Particular solutions in a convex triangle

The vertices are A(0, 0), B(8, 1) and C(0, 8), anticlockwise. Enclose the lowest eigenvalues of the continuum −∇² with hard walls.

Bounds are rounded outwards (lower ones down, upper ones up), and the relative error ε is rounded up.

In polar coordinates about a corner, with θ = 0 on the next side and continuous across the polygon, write [ν] = J_ν(0.864r) sin νθ. If ν is a multiple of 180°/angle, this vanishes on both adjacent sides. The sum u of the terms below solves −∇²u = 0.864²u exactly, and is fitted to be small on the walls. Every fit starts from an accurate finite-element estimate of the level.

corner | angle | terms | r, θ at (2.5, 3) | value there
A | 82.87° | 2.13[2.172] + 0.01[4.344] + 0.97[6.516] | 3.905, 43.1° | 0.997
B | 48.31° | 0.01[3.726] | 5.852, 21.2° | 0.004
C | 48.81° | 0.01[3.687] | 5.590, 26.6° | 0.004

side | u at its midpoint, corner by corner | proved bound on its size along the side
AB | −0.00035 | 0.0013
BC | 0.0098 | 0.013
CA | −0.00032 | 0.0013

On the disc of radius 2.1 about (2.5, 3), the angular mean of u is 1.005 J₀(0.864r), whose square integrates to 1.005²π×2.1²(J₀² + J₁²), with J₀ = 0.332 and J₁ = 0.582 at the rim. So ‖u‖ ≥ 2.50. Then ε = (wall maximum)√area/‖u‖ ≤ 0.013√32/2.50 ≤ 0.030, and Moler–Payne puts a level between 0.864²/(1 ± ε), in [0.724, 0.770]. It is λ₁, since finite elements prove λ₂ ≥ 1.53. Longer sums, with the wavenumber refitted, give:

terms | relative error ε | lower | upper | time
8 | 0.019 | 0.732 | 0.761 | 30 ms
16 | 0.00016 | 0.74672 | 0.74697 | 50 ms
24 | 1.7×10⁻⁵ | 0.746832 | 0.746858 | 60 ms
32 | 3.5×10⁻⁶ | 0.7468422 | 0.7468476 | 80 ms
40 | 1.7×10⁻⁶ | 0.7468436 | 0.7468462 | 0.1 s
48 | 5.5×10⁻⁷ | 0.74684449 | 0.74684532 | 0.1 s

With one corner left out and all 24 terms placed at the others, ε is 0.00073 without A (ν = 2.172), 3.5×10⁻⁶ without B (ν = 3.726) and 3.5×10⁻⁶ without C (ν = 3.687).

Higher levels are enclosed in the same way, and numbered by finite-element bounds on their neighbours.

level | the one before ≤ | the next ≥ | ε, 48 terms | enclosure
2 | 0.747 | 1.89 | 2.5×10⁻⁶ | 1.5481840 to 1.5481918
3 | 1.55 | 2.58 | 2.9×10⁻⁶ | 1.914568 to 1.914580
4 | 1.92 | 3.02 | 9.2×10⁻⁶ | 2.637478 to 2.637528